Testing the pair occupations of four fermion modes

Let pᵢ = ⟨nᵢ⟩ and pᵢⱼ = ⟨nᵢnⱼ⟩, in percent. Does any state, with any mixture of particle numbers, have these values?
  (a) p₁ = 48, p₂ = 38, p₃ = 46, p₄ = 46, p₁₂ = 14, p₁₃ = 14, p₁₄ = 18, p₂₃ = 30, p₂₄ = 16, p₃₄ = 16
  (b) p₁ = 26, p₂ = 54, p₃ = 36, p₄ = 44, p₁₂ = 8, p₁₃ = 4, p₁₄ = 4, p₂₃ = 14, p₂₄ = 18, p₃₄ = 8
  (c) p₁ = 65, p₂ = 40, p₃ = 45, p₄ = 25, p₁₂ = 10, p₁₃ = 25, p₁₄ = 15, p₂₃ = 15, p₂₄ = 5, p₃₄ = 0
  (d) p₁ = 36, p₂ = 46, p₃ = 46, p₄ = 32, p₁₂ = 6, p₁₃ = 10, p₁₄ = 10, p₂₃ = 18, p₂₄ = 6, p₃₄ = 6

(a) A two-body density matrix must obey the N-representability conditions D, G and Q. Their diagonal parts say that a pair's four outcomes have nonnegative probabilities, pᵢⱼ, pᵢ − pᵢⱼ, pⱼ − pᵢⱼ and 100 − pᵢ − pⱼ + pᵢⱼ:
modes | both | first only | second only | neither
1 2 | 14 | 34 | 24 | 28
1 3 | 14 | 34 | 32 | 20
1 4 | 18 | 30 | 28 | 24
2 3 | 30 | 8 | 16 | 46
2 4 | 16 | 22 | 30 | 32
3 4 | 16 | 30 | 30 | 24
For three modes, the unknown ⟨nᵢnⱼnₖ⟩ cancels between opposite outcomes. All three agree with probability 100 − pᵢ − pⱼ − pₖ + pᵢⱼ + pᵢₖ + pⱼₖ (the T1 condition), and i alone differs with pᵢ − pᵢⱼ − pᵢₖ + pⱼₖ (T2):
modes | agree | each alone differs
1 2 3 | 26 | 50, 8, 16
1 2 4 | 16 | 32, 26, 26
1 3 4 | 8 | 32, 34, 26
2 3 4 | 32 | 8, 16, 44

All pass, and a mixture of occupations has these values: 12% 0001, 16% 0010, 8% 0100, 16% 0111, 16% 1000, 18% 1001, 14% 1110.

(b) For pairs:
modes | both | first only | second only | neither
1 2 | 8 | 18 | 46 | 28
1 3 | 4 | 22 | 32 | 42
1 4 | 4 | 22 | 40 | 34
2 3 | 14 | 40 | 22 | 24
2 4 | 18 | 36 | 26 | 20
3 4 | 8 | 28 | 36 | 28
For triples:
modes | agree | each alone differs
1 2 3 | 10 | 28, 36, 26
1 2 4 | 6 | 32, 32, 30
1 3 4 | 10 | 26, 28, 36
2 3 4 | 6 | 30, 32, 32

All pass. But X = n₁ + n₂ + n₃ + n₄ − 1 is a whole number, so X(X − 1)/2 ≥ 0. As n² = n, its mean in percent would be
  100 − p₁ − p₂ − p₃ − p₄ + p₁₂ + p₁₃ + p₁₄ + p₂₃ + p₂₄ + p₃₄ = 100 − 26 − 54 − 36 − 44 + 8 + 4 + 4 + 14 + 18 + 8 = −4,
so no state has these values.

(c) For pairs:
modes | both | first only | second only | neither
1 2 | 10 | 55 | 30 | 5
1 3 | 25 | 40 | 20 | 15
1 4 | 15 | 50 | 10 | 25
2 3 | 15 | 25 | 30 | 30
2 4 | 5 | 35 | 20 | 40
3 4 | 0 | 45 | 25 | 30
For triples:
modes | agree | each alone differs
1 2 3 | 0 | 45, 40, 15
1 2 4 | 0 | 45, 40, 15
1 3 4 | 5 | 25, 35, 35
2 3 4 | 10 | 20, 35, 35

All pass. But X = n₁ + n₂ + n₃ + n₄ − 1 is a whole number, so X(X − 1)/2 ≥ 0. Its mean in percent would be
  100 − p₁ − p₂ − p₃ − p₄ + p₁₂ + p₁₃ + p₁₄ + p₂₃ + p₂₄ + p₃₄ = 100 − 65 − 40 − 45 − 25 + 10 + 25 + 15 + 15 + 5 = −5,
so no state has these values.

(d) For pairs:
modes | both | first only | second only | neither
1 2 | 6 | 30 | 40 | 24
1 3 | 10 | 26 | 36 | 28
1 4 | 10 | 26 | 22 | 42
2 3 | 18 | 28 | 28 | 26
2 4 | 6 | 40 | 26 | 28
3 4 | 6 | 40 | 26 | 28
For triples:
modes | agree | each alone differs
1 2 3 | 6 | 38, 32, 24
1 2 4 | 8 | 26, 44, 22
1 3 4 | 12 | 22, 40, 26
2 3 4 | 6 | 28, 28, 38

All pass. But X = n₁ + n₂ + n₃ + n₄ − 1 is a whole number, so X(X − 1)/2 ≥ 0. Its mean in percent would be
  100 − p₁ − p₂ − p₃ − p₄ + p₁₂ + p₁₃ + p₁₄ + p₂₃ + p₂₄ + p₃₄ = 100 − 36 − 46 − 46 − 32 + 6 + 10 + 10 + 18 + 6 + 6 = −4,
so no state has these values.